O(2) quantum rotors on the zigzag chain

Each site of the infinite zigzag chain (short bonds join i to i + 1, and long bonds i to i + 2) has a unit vector n with 2 components, whose squared angular momentum L² has levels l². A site has 2 short bonds and 2 long bonds.
H = ½ Σ L_i² − 2 Σ_short n_i·n_j − ½ Σ_long n_i·n_j.
Bound the ground-state energy per site, e.

Bounds are rounded outwards (lower ones down, upper ones up). Gaps come from the printed bounds.

Write the coupling as −(5/2)n·γn, where the matrix γ has 0.4 on short bonds and 0.1 on long bonds. Then −1 ≤ γ ≤ 1, and dropping L² gives e ≥ −5/2. Next give each bond the share |γ_ij| of its ends' kinetic energy. Its ground state is rotation invariant, and there it is |γ_ij| times the pendulum L² − 5 cos θ, with cos θ = n_i·n_j, which is tridiagonal on the zonal harmonics C_l, since cos θ C_l = ½(C_(l+1) + C_|l−1|). Its off-diagonal entries are negative, so putting any positive numbers in place of the C_l bounds it by the least ratio of a row's value to its C_l. Successive ratios C_l/C_(l−1) = 0.697, 0.359, 0.207, 0.148, 1, 1, … give at least −3.488. The shares add up to ½ per site, so e ≥ −1.744.

Completing a square gives L_i² ≥ div F_i − F_i² for any tangent field F_i. For a matrix B = b(γ), let F_i be the part of (Bn)_i tangent to the sphere, and s = n_i·(Bn)_i. Then L_i² ≥ B_ii − s + s² − (Bn)_i², and s² − s ≥ −1/4. What is left of H is a quadratic form in unit vectors, which its extreme eigenvalue bounds, so
e ≥ ½ tr b − 1/8 − ½ max(b² + 5γ),
with the trace taken per site and the maximum over −1 ≤ γ ≤ 1. Closed walks, with steps u = 0.4 and v = 0.1, give tr γ² = 2u² + 2v² = 0.34, tr γ³ = 6u²v = 0.096, tr γ⁴ = 6u⁴ + 24u²v² + 6v⁴ = 0.1926, tr γ⁵ = 40u⁴v + 60u²v³ = 0.112 and tr γ⁶ = 20u⁶ + 210u⁴v² + 180u²v⁴ + 20v⁶ = 0.13858, while tr γ = 0.
b = 1.71 − 1.46γ has tr b = 1.71 and b² + 5γ = 2.9241 + 0.0068γ + 2.1316γ² ≤ 5.063, so e ≥ −1.802.
b = 2.19 − 1.4γ − 0.63γ² has tr b = 1.9758 and b² + 5γ = 4.7961 − 1.132γ − 0.7994γ² + 1.764γ³ + 0.3969γ⁴ ≤ 5.026, so e ≥ −1.651.
b = 2.23 − 1.2γ − 0.6γ² − 0.33γ³ has tr b = 1.99432 and b² + 5γ = 4.9729 − 0.352γ − 1.236γ² − 0.0318γ³ + 1.152γ⁴ + 0.396γ⁵ + 0.1089γ⁶ ≤ 5.01, so e ≥ −1.633.
The spherical model's b = √(5 − 5γ) has tr b ≥ 2.0666 by Gauss quadrature, so e ≥ −1.592, which is the spin-wave energy less 1/8.

From above, independent rotors with |ψ|² = exp(κ cos θ) have ⟨cos θ⟩ = m(κ) = I₁(κ)/I₀(κ) and energy (1/8)κm − (5/2)m². At κ = 4.5, m = 0.8803 and e ≤ −1.442. If |ψ|² is the distribution of the directions of correlated Gaussian vectors, the bound is only −1.018.

The table collects the lower bounds, by the degree of b. Gaps to −1.442 are relative to the best trial state's zero-point energy, −1.442 + 5/2 = 1.058.
method | e ≥ | gap | seconds
single bonds | −1.744 | 29% | –
degree 1 | −1.802 | 34% | 0.007
degree 2 | −1.651 | 20% | 0.008
degree 3 | −1.633 | 18% | 0.01
degree 5 | −1.608 | 16% | 0.02
degree 8 | −1.598 | 15% | 0.09
square root | −1.592 | 14% | 0.1
So −1.592 ≤ e ≤ −1.442. Second-order perturbation theory gives −(4 + 1/4)/2 ≈ −2.125, below the proved floor. Spin waves give −5/2 + 1/2 × 2.067 ≈ −1.47, which isn't excluded.

With N components, the coupling scaled as N(N − 1), and the better lower bound's gap relative to the size of the upper bound:
N | factor | e ≥ (bonds) | e ≥ (square root) | e ≤ | state | gap
3 | 3 | −5.03 | −4.43 | −4.01 | product | 10%
5 | 10 | −16.27 | −13.93 | −12.63 | product | 10%
9 | 36 | −57.47 | −48.40 | −44.44 | Gaussian | 8.9%
16 | 120 | −189.86 | −158.33 | −151.04 | Gaussian | 4.8%
32 | 496 | −779.70 | −646.71 | −631.66 | Gaussian | 2.4%